Where Temple's bound loses for ¹A₁, ³B₂ and ¹B₂ in He₂H³⁺ (equilateral triangle, R = 0.8 bohr)

Two electrons move in the continuum around fixed nuclei: He(1), He(2) and H form an equilateral triangle of side R, where R = 0.8. In atomic units Ĥ = h₁ + h₂ + 1/r₁₂, with h = −∇²/2 − 2/r_He(1) − 2/r_He(2) − 1/r_H. Energies omit the nuclear repulsion, 2·2/0.8 + 4/0.8 = 10. The point group is C2v, with He(1) at (0, 0.40, −0.14), He(2) at (0, −0.40, −0.14) and H at (0, 0, 0.55). In each of the sectors ¹A₁ (totally symmetric), ³B₂ (transforming like y) and ¹B₂, the levels are E₀ ≤ E₁ ≤ …, with each multiplet counted once. How is a trial function's residual spread over kinetic energy, and what does weighting it gain?

Bounds are rounded outwards (lower ones and ρ down, upper ones up), and gaps and percentages come from the printed numbers. Gaps, w and w·m are rounded up, and shares of ‖r‖² down.

Certified lower bounds on the levels of h include −6.226 (1a₁), −3.514 (1b₂), −2.957 (2a₁), −2.148 (3a₁), −1.489 (2b₂) and −1.403 (3b₂). Their sums bound the levels of Ĥ, as the repulsion is positive. Bazley's projection, 1/r₁₂ ≥ (Q r₁₂ Q)⁻¹ with Q spanned by the pairs of 40 orbitals, restores part of it:

sector | some low configurations without repulsion | Bazley's E₀ ≥ | Bazley's E₁ ≥
¹A₁ | (1a₁)² −12.452, 1a₁ 2a₁ −9.183, 1a₁ 3a₁ −8.374 | −11.095 | −8.192
³B₂ | 1a₁ 1b₂ −9.740, 1a₁ 2b₂ −7.715, 1a₁ 3b₂ −7.629 | −8.864 | −7.250
¹B₂ | 1a₁ 1b₂ −9.740, 1a₁ 2b₂ −7.715, 1a₁ 3b₂ −7.629 | −8.511 | −7.210

For a normalized ψ of K symmetrized correlated Gaussians, λ = ⟨Ĥ⟩ is an upper bound and r = (Ĥ − λ)ψ is the residual. If λ < ρ ≤ E₁, then (Ĥ − E₀)(Ĥ − ρ) ≥ 0, which gives Temple's E₀ ≥ λ − ‖r‖²/(ρ − λ). Even with half its kinetic energy, h is certified to stay above −8.6. So with T the electrons' kinetic energy and any s > 0, Ĥ + c ≥ (T + s)/2 for c = 17.2 + s/2. Dividing the product by Ĥ + c discounts the residual's short wavelengths, and gives the weighted bound E₀ ≥ λ − μ(ρ + c)/(ρ − λ) for a certified μ ≥ 2⟨r|(T + s)⁻¹|r⟩. Both norms are rounded up far enough to cover the rounding of λ.

Both norms come from m(t) = ⟨r|exp(−tT)|r⟩, in which kinetic energies above about 1/t are damped: ‖r‖² = m(0), and μ must be at least 2∫exp(−st)m(t)dt over t > 0. That integrand is convex, so trapezoids overestimate it, and any μ ≥ Σ w·m will do. The weight w is exp(−st) times the lengths of the intervals beside t, with 2/s for the unbounded one. Each sector's first table has m for several bases, and that sum for the largest, all rounded up. Its second compares some smaller bases' gaps with their error, estimated by the height δ of their λ above the best one.

¹A₁ has ρ = −8.192, s = 5 and c = 19.7:

t | m, K = 16 | m, K = 64 | m, K = 256 | w | w·m
0 | 2.88 | 0.452 | 0.0960 | 1.00×10⁻⁶ | 9.60×10⁻⁸
1×10⁻⁶ | not computed | not computed | 0.00522 | 5.00×10⁻⁶ | 2.61×10⁻⁸
5×10⁻⁶ | not computed | not computed | 0.00156 | 1.90×10⁻⁵ | 2.97×10⁻⁸
2×10⁻⁵ | not computed | 0.0608 | 0.000632 | 9.50×10⁻⁵ | 6.01×10⁻⁸
0.0001 | 0.979 | 0.0227 | 0.000203 | 0.000480 | 9.75×10⁻⁸
0.0005 | 0.361 | 0.00595 | 6.53×10⁻⁵ | 0.00190 | 1.25×10⁻⁷
0.002 | 0.151 | 0.00216 | 2.57×10⁻⁵ | 0.00941 | 2.42×10⁻⁷
0.01 | 0.0386 | 0.000497 | 7.76×10⁻⁶ | 0.0457 | 3.55×10⁻⁷
0.05 | 0.00609 | 6.69×10⁻⁵ | 1.36×10⁻⁶ | 0.148 | 2.02×10⁻⁷
0.2 | 0.000877 | 7.64×10⁻⁶ | 1.57×10⁻⁷ | 0.203 | 3.19×10⁻⁸

The sum is at most 1.27×10⁻⁶. With μ = 1.27×10⁻⁶ and λ = −11.01964548 the gap is 1.27×10⁻⁶·11.508/2.82764548 ≤ 0.00000517, against Temple's 0.0960/2.82764548 ≤ 0.0340. So E₀ ∈ [−11.01965065, −11.01964548].

K | λ | δ | ‖r‖² | μ | Temple gap/δ | weighted gap/δ
4 | −10.978 | 0.0416 | 8.13 | 0.0836 | 70 | 8.3
8 | −11.003 | 0.0166 | 5.21 | 0.0304 | 112 | 7.5
16 | −11.0172 | 0.00245 | 2.88 | 0.00572 | 416 | 9.5
32 | −11.01928 | 0.000365 | 1.02 | 0.000933 | 988 | 10
64 | −11.019612 | 3.35×10⁻⁵ | 0.452 | 9.19×10⁻⁵ | 4772 | 11

³B₂ has ρ = −7.25, s = 5 and c = 19.7:

t | m, K = 16 | m, K = 64 | m, K = 256 | w | w·m
0 | 2.50 | 0.567 | 0.109 | 5.00×10⁻⁶ | 5.45×10⁻⁷
5×10⁻⁶ | not computed | not computed | 0.00419 | 2.00×10⁻⁵ | 8.38×10⁻⁸
2×10⁻⁵ | not computed | 0.0998 | 0.00174 | 9.50×10⁻⁵ | 1.66×10⁻⁷
0.0001 | not computed | 0.0314 | 0.000591 | 0.000480 | 2.84×10⁻⁷
0.0005 | 0.593 | 0.00759 | 0.000220 | 0.00190 | 4.18×10⁻⁷
0.002 | 0.276 | 0.00294 | 8.44×10⁻⁵ | 0.00941 | 7.95×10⁻⁷
0.01 | 0.0659 | 0.000944 | 2.19×10⁻⁵ | 0.0457 | 1.01×10⁻⁶
0.05 | 0.0125 | 0.000153 | 3.21×10⁻⁶ | 0.148 | 4.76×10⁻⁷
0.2 | 0.00163 | 1.30×10⁻⁵ | 3.64×10⁻⁷ | 0.203 | 7.39×10⁻⁸

The sum is at most 3.86×10⁻⁶. With μ = 3.86×10⁻⁶ and λ = −8.8477632 the gap is 3.86×10⁻⁶·12.45/1.5977632 ≤ 0.0000301, against Temple's 0.109/1.5977632 ≤ 0.0683. So E₀ ∈ [−8.8477933, −8.8477632].

K | λ | δ | ‖r‖² | μ | Temple gap/δ | weighted gap/δ
1 | −8.382 | 0.466 | 13.9 | 0.665 | 26 | 16
2 | −8.687 | 0.161 | 12.1 | 0.275 | 52 | 15
4 | −8.777 | 0.0708 | 8.47 | 0.125 | 78 | 14
8 | −8.830 | 0.0178 | 6.09 | 0.0346 | 217 | 15
16 | −8.8433 | 0.00446 | 2.50 | 0.0103 | 352 | 18

¹B₂ has ρ = −7.21, s = 5 and c = 19.7:

t | m, K = 16 | m, K = 64 | m, K = 256 | w | w·m
0 | 3.67 | 0.671 | 0.141 | 5.00×10⁻⁶ | 7.05×10⁻⁷
5×10⁻⁶ | not computed | not computed | 0.00880 | 2.00×10⁻⁵ | 1.76×10⁻⁷
2×10⁻⁵ | not computed | 0.155 | 0.00297 | 9.50×10⁻⁵ | 2.83×10⁻⁷
0.0001 | 1.96 | 0.0504 | 0.00111 | 0.000480 | 5.33×10⁻⁷
0.0005 | 0.857 | 0.0148 | 0.000417 | 0.00190 | 7.93×10⁻⁷
0.002 | 0.279 | 0.00563 | 0.000162 | 0.00941 | 1.53×10⁻⁶
0.01 | 0.0764 | 0.00165 | 3.92×10⁻⁵ | 0.0457 | 1.80×10⁻⁶
0.05 | 0.0139 | 0.000268 | 4.98×10⁻⁶ | 0.148 | 7.38×10⁻⁷
0.2 | 0.00208 | 2.84×10⁻⁵ | 5.30×10⁻⁷ | 0.203 | 1.08×10⁻⁷

The sum is at most 6.67×10⁻⁶. With μ = 6.67×10⁻⁶ and λ = −8.4319338 the gap is 6.67×10⁻⁶·12.49/1.2219338 ≤ 0.0000682, against Temple's 0.141/1.2219338 ≤ 0.116. So E₀ ∈ [−8.4320020, −8.4319338].

K | λ | δ | ‖r‖² | μ | Temple gap/δ | weighted gap/δ
1 | −8.001 | 0.431 | 12.1 | 0.613 | 35 | 22
2 | −8.232 | 0.200 | 11.0 | 0.313 | 54 | 19
4 | −8.343 | 0.0889 | 8.67 | 0.158 | 86 | 20
8 | −8.406 | 0.0259 | 6.02 | 0.0504 | 194 | 20
32 | −8.4309 | 0.00103 | 1.85 | 0.00228 | 1471 | 23

At most 2.72 m(t) of ‖r‖² can lie at kinetic energies T < 1/t, so the rest lies higher. That share is shown for the largest basis, using a lower bound on its ‖r‖². The table also gives the factors by which the error and the two norms fall as K grows, and the enclosure's width relative to the ionization energy (the ion's ground energy, from a separate trial function, less this level's upper bound: −6.225 + 11.019 = 4.794 for ¹A₁, −6.225 + 8.847 = 2.622 for ³B₂, −6.225 + 8.431 = 2.206 for ¹B₂).

sector | share of ‖r‖² | K | δ falls by | μ by | ‖r‖² by | width | seconds for the largest basis
¹A₁ | 1 − 2.72·0.00522/0.0958 ≥ 85% at T > 1000000 | 16 → 64 | 73 | 62 | 6.4 | 0.00011% | 42
³B₂ | 1 − 2.72·0.00419/0.108 ≥ 89% at T > 200000 | 4 → 16 | 16 | 12 | 3.4 | 0.0011% | 33
¹B₂ | 1 − 2.72·0.00880/0.140 ≥ 82% at T > 200000 | 4 → 32 | 86 | 69 | 4.7 | 0.0031% | 34